Three charges: finding a lower bound with a short, complete proof

Particles 1 and 2 move with masses 1 and 10 and charges −1 and −1, around a fixed particle 3 of charge 4. The distances of 1 and 2 from 3 are a and b, and from each other u. Throughout, ∇² stands for Σ∇ᵢ²/mᵢ and ∇f·∇g for Σ∇ᵢf·∇ᵢg/mᵢ, summed over the moving particles. E is the ground-state energy. In units with ħ = 1, in which the Coulomb energy of unit charges at unit distance is 1,
  H = −∇²/2 + V, with V = −4/a − 4/b + 1/u.
A large variational calculation gives a computed E, which guides the searches but is not used in the proofs. The task is to prove a lower bound without a basis set, and to find an upper bound.

The configurations are |a − b| ≤ u ≤ a + b. The cosines of the triangle's angles at 1, 2 and 3 are c₁ = (a² + u² − b²)/(2au), c₂ = (b² + u² − a²)/(2bu) and c = (a² + b² − u²)/(2ab). The lowest state is unique and has no nodes, so it is a function of a, b and u. With Δ = ∇²,
  |∇a|² = 1, |∇b|² = 1/10, |∇u|² = 11/10, ∇a·∇b = 0, ∇a·∇u = c₁, ∇b·∇u = c₂/10, Δa = 2/a, Δb = 1/(5b), Δu = 11/(5u).

The local energy of φ = exp(−S) is
  W = Hφ/φ = V + ΔS/2 − |∇S|²/2.
For any state ψ of this form, integration by parts gives ⟨ψ|H − W|ψ⟩ = ∫|∇ψ − ψ∇φ/φ|²/2 ≥ 0, so E ≥ inf W (Barta's inequality). Here S must be finite inside the region. It may have cusps, but no kink across a surface, which would add a delta function to W. To be checked by hand, the proof must be short, so allow at most 30 terms in the numerator of W minus a constant, as one fraction in a, b and u. Limits are for ε → 0⁺. Proved bounds are rounded outwards, the window comes from the printed bounds, and its percentage is rounded up.

A beam search adds simple terms to S one at a time, within that limit, with constants sized from the variational calculation. At each step it keeps up to three forms of S, judged by their gap to the computed E and the length of the numerator, and in all it tries about 40. The steps below retrace the winning form, and show in hindsight that all but the last fall short of the final bound. Each new term is compared with others that are picked afterwards, from those that do clearly worse, or from the best few of those that are too long for the search.

Start with S = αa + βb, for which
  W = (α − 4)/a + (β − 40)/(10b) + 1/u − α²/2 − β²/20.
A search over simple configurations finds a few that bound inf W from above.
  At a = ε, b = 0.05, u = 0.05 + ε (particle 1 at 3, in line on opposite sides of 3), εW tends to C₁ = α − 4, which must not be negative.
  At a = 0.05, b = ε, u = 0.05 + ε (particle 2 at 3, in line on opposite sides of 3), εW tends to C₂ = β/10 − 4, which must not be negative.
  At a = 2/ε, b = 2/ε, u = 2/ε (both far away, 60° apart as seen from 3), W tends to W₁ = −α²/2 − β²/20.
So inf W ≤ W₁ + 4C₁ + 36C₂ = −α²/2 − β²/20 + 4α + 18β/5 − 160 = −436/5 − (α − 4)²/2 − (β − 36)²/20. Whatever the coefficients, that is at most −87.2.

Some candidates for a term γf, with all the coefficients optimized (computed):
  f | terms in the numerator | best γ | inf W
  ab/(a + b) | 16 | 0.98 | −86.0
  ab/(0.3 + a + b) | 40 | no gain (meaning under about 1% of what is left to gain)
  ln(0.02 + b) | 10 | no gain
The winning form has f = ab/(a + b), for which Δf = (a⁴ + 10b⁴)/(5ab(a + b)³), so that S = αa + βb + γab/(a + b).
The optimum has α ≈ 3.46, β ≈ 39.0 and γ ≈ 0.976. To leave room to round the coefficients, aim for E ≥ −86.2.

Round the coefficients to fractions one at a time, optimizing the rest again. Repeat with larger denominators, and keep the shortest proof found. With S = 7a/2 + 39b + ab/(a + b),
  ∂S/∂a = 7/2 + b/(a + b) − ab/(a + b)² = (7a² + 14ab + 9b²)/(2(a + b)²)
  ∂S/∂b = 39 + a/(a + b) − ab/(a + b)² = (40a² + 78ab + 39b²)/(a + b)²
  ∂S/∂u = 0
  ΔS = 7/a + 39/(5b) + a/(5b(a + b)) + 2b/(a(a + b)) − 2a/(5(a + b)²) − 4b/(a + b)² + 11ab/(5(a + b)³)
Multiply W + 86.2 by D = 40abu(a + b)⁴, which is positive, one part at a time:
  D(V + 86.2) = 40a⁵b − 160a⁵u + 160a⁴b² − 800a⁴bu + 240a³b³ − 1600a³b²u + 160a²b⁴ − 1600a²b³u + 40ab⁵ − 800ab⁴u − 160b⁵u + 3448a⁵bu + 13792a⁴b²u + 20688a³b³u + 13792a²b⁴u + 3448ab⁵u
  DΔS/2 = 160a⁵u + 768a⁴bu + 1496a³b²u + 1464a²b³u + 756ab⁴u + 180b⁵u
  D|∇S|²/2 = 5abu(7a² + 14ab + 9b²)² + 2abu(40a² + 78ab + 39b²)²
    = 3445a⁵bu + 13460a⁴b²u + 20018a³b³u + 13428a²b⁴u + 3447ab⁵u
  N = D(W + 86.2) = 40a⁵b + 160a⁴b² − 32a⁴bu + 240a³b³ − 104a³b²u + 160a²b⁴ − 136a²b³u + 40ab⁵ − 44ab⁴u + 20b⁵u + 3a⁵bu + 332a⁴b²u + 670a³b³u + 364a²b⁴u + ab⁵u
Take out squares, and factors that can't be negative in any configuration:
  N = b³(3a + 4u)(a − 2b)² + 3a²b²(b − 2a)² + 4ab(8a³ + 26a²b + 35ab² + 7b³)(a + b − u) + 8a⁵b + 12a⁴b² + 5a³b³ + a²b⁴ + 4b⁵u + 3a⁵bu + 332a⁴b²u + 670a³b³u + 364a²b⁴u + ab⁵u
In the final forms, every term is a product of squares and of factors that are nonnegative in the allowed ranges, so W ≥ −86.2 everywhere, and E ≥ −86.2.

For an upper bound, try ψ = P exp(−S), with S = αa + βb + γu and P a polynomial. With the parameters optimized (computed), a constant polynomial gives −84.53. Add up to three more terms, one at a time, for as long as each closes at least 5% of the gap to the computed E and leaves the working short.
For the first of them, eight candidates are tried. The best, (a − b)², would give −84.53, which gains too little, so it is not kept.

Take S = 16a/5 + 40b − u/6 and P = 1. By the variational principle E ≤ ⟨W⟩, where ⟨X⟩ is the mean of X with weight exp(−2S). Here
  W = V + ΔS/2 − |∇S|²/2 = −4/(5a) + 49/(60u) − 306487/3600 + 8c₁/15 + 2c₂/3
Put a = q + v, b = q + w and u = v + w. The volume element is proportional to (q + v)(q + w)(v + w), with q from 0 to ∞, v from 0 to ∞ and w from 0 to ∞. Every integrand is then a polynomial times an exponential, and ∫qⁿ exp(−kq) = n!/kⁿ⁺¹. This gives ⟨1/a⟩ ≈ 3.035, ⟨1/u⟩ ≈ 3.003, ⟨c₁⟩ ≈ 0.9904 and ⟨c₂⟩ ≈ 0.07923.
With the exact means, ⟨W⟩ ≈ −84.530, which proves E ≤ −84.53.

Together, −86.2 ≤ E ≤ −84.53, a window of 1.67. The continuum starts at −80, so the state is bound, and the window is at most 37% of its binding energy.